The first gap of a non-separable three-dimensional optical lattice, without searching the zone

An atom in the infinite continuum has H = −(∂x² + 2∂y² + ∂z²) + V, of period 2π in each coordinate, with

V = −C₁ − 1.5 C₂ − 1.5 C₃ + 0.2 C₄ − 0.2 C₅ + 0.6 C₆ − 0.3 C₇
C₁ = cos x
C₂ = cos y
C₃ = cos z
C₄ = cos x cos y
C₅ = cos x cos z
C₆ = cos 2x cos z
C₇ = cos x cos y cos z

All quantities are dimensionless, and Eₙ(k) is the nth Bloch level. Bound Δ = min E₂(k) − max E₁(k).

Bounds are rounded outwards (lower ones down, upper ones up). Percentages and bounds on Δ come from the printed numbers.

First compare with separable potentials. For factors in [−1, 1], a product falls short of 1 by at most the sum of their shortfalls, and is at most the mean of their squares. Both bounds are exact at the origin:

−1 + cos x + cos y ≤ C₄ ≤ 1/2 + (1/4) cos 2x + (1/4) cos 2y
−1 + cos x + cos z ≤ C₅ ≤ 1/2 + (1/4) cos 2x + (1/4) cos 2z
−1 + cos 2x + cos z ≤ C₆ ≤ 1/2 + (1/4) cos 4x + (1/4) cos 2z
−2 + cos x + cos y + cos z ≤ C₇ ≤ 1/2 + (1/6) cos 2x + (1/6) cos 2y + (1/6) cos 2z
V ≥ V₋ = −1.05 − 0.8 cos x + 0.5 cos 2x − 1.3 cos y − 0.05 cos 2y − 0.9 cos z − 0.1 cos 2z
V ≤ V₊ = 1.2 − 1.5 cos x + 0.05 cos 2x + 0.15 cos 4x − 1.8 cos y + 0.05 cos 2y − 2 cos z + 0.15 cos 2z

Their bands are sums of one-dimensional bands, whose edges are periodic or antiperiodic levels. Leaving out the constants:

axis | V₋: band 1 starts above | V₋: band 2 starts above | V₊: band 1 ends below
x | −0.228 | 0.416 | −0.682
y | −0.371 | 1.035 | −0.552
z | −0.336 | 0.598 | −1.018

So E₁ ≤ 1.2 − 0.682 − 0.552 − 1.018 = −1.052 and, exciting along x, E₂ ≥ −1.05 + 0.416 − 0.371 − 0.336 = −1.341. These bounds overlap, so they don't decide whether there is a gap.

Next put walls at x, y, z = ±π. Every Bloch state is allowed by free (Neumann) walls, and every state within hard (Dirichlet) walls obeys any Bloch condition. So at all k, E₂ is at least the second free level N₂, and E₁ at most the first hard level D₁. The box's states separate by parity. Term by term V ≥ −(1×1 + 1.5×1 + 1.5×1 + 0.2×1 + 0.2×1 + 0.6×1 + 0.3×1) = −5.3, and subdividing the cell proves V ≥ v = −3.96.

The factor cosⁿ(x/2) vanishes on the walls, and has ⟨−∂x²⟩ = n²/(8n − 4) and ⟨cos hx⟩ = n!²/[(n − h)!(n + h)!]. The product with n = 2, 2 and 3 has kinetic energy 1/3 + 2/3 + 9/20, and ⟨C₁⟩ = 2/3, ⟨C₂⟩ = 2/3, ⟨C₃⟩ = 3/4, ⟨C₄⟩ = 4/9, ⟨C₅⟩ = 1/2, ⟨C₆⟩ = 1/8 and ⟨C₇⟩ = 1/3. So D₁ ≤ −1.377, which with the bound from V₋ gives Δ ≥ 0.036.

N₂ is the least of the second all-even free level and the other parities' lowest ones.

In large bases of sines and cosines, Ritz's method and a Schur complement, with V ≥ −3.96 on the omitted functions, give:

walls | first function | its energy | lowest level | second level
free | 1 | 0 | [−1.588, −1.587] | [0.262, 0.263]
free | sin(z/2) | 1 | [−0.166, −0.165] | –
free | sin(y/2) | 1.25 | [−0.032, −0.031] | –
free | sin(x/2) | 0.75 | [−0.70795, −0.70794] | –
free | sin(y/2) sin(z/2) | 2.25 | [1.291, 1.292] | –
free | sin(x/2) sin(z/2) | 1.7 | [0.711, 0.712] | –
free | sin(x/2) sin(y/2) | 2.05 | [0.845, 0.846] | –
free | sin(x/2) sin(y/2) sin(z/2) | 3.0375 | [2.296, 2.297] | –
hard | cos(x/2) cos(y/2) cos(z/2) | −1.0375 | [−1.44513, −1.44512] | –

So N₂ ≥ −0.70795, from the sin(x/2) level, D₁ ≤ −1.44512, and Δ ≥ 0.73717. Conversely, E₂ ≤ −0.70794 at k = (1/2, 0, 0) and E₁ ≥ −1.44513 at (1/2, 1/2, 1/2), so Δ ≤ 0.73719. Reflected in the walls, a box's states are Bloch states, and here the walls lose nothing within the precision. Smaller bases, with at least one function for each level, fall short of that upper bound on Δ as follows.

kinetic energy up to | free functions | N₂ ≥ | D₁ ≤ | Δ ≥ | relative shortfall | time
1 | 10 | −3.08 | −1.03 | −2.05 | 378% | 34 ms
2.5 | 26 | −1.85 | −1.03 | −0.82 | 211% | 94 ms
5 | 59 | −0.87 | −1.41 | 0.54 | 27% | 43 ms
10 | 138 | −0.7092 | −1.4431 | 0.7339 | 0.45% | 43 ms
20 | 343 | −0.70795 | −1.44512 | 0.73717 | 0.0027% | 0.1 s

Moving one pair of walls to 0 and 2π gives N₂ ≥ −1.556 and D₁ ≤ −0.596 for x; N₂ ≥ −1.486 and D₁ ≤ 0.014 for y; N₂ ≥ −1.578 and D₁ ≤ −0.011 for z. Each of these fails to separate the bands.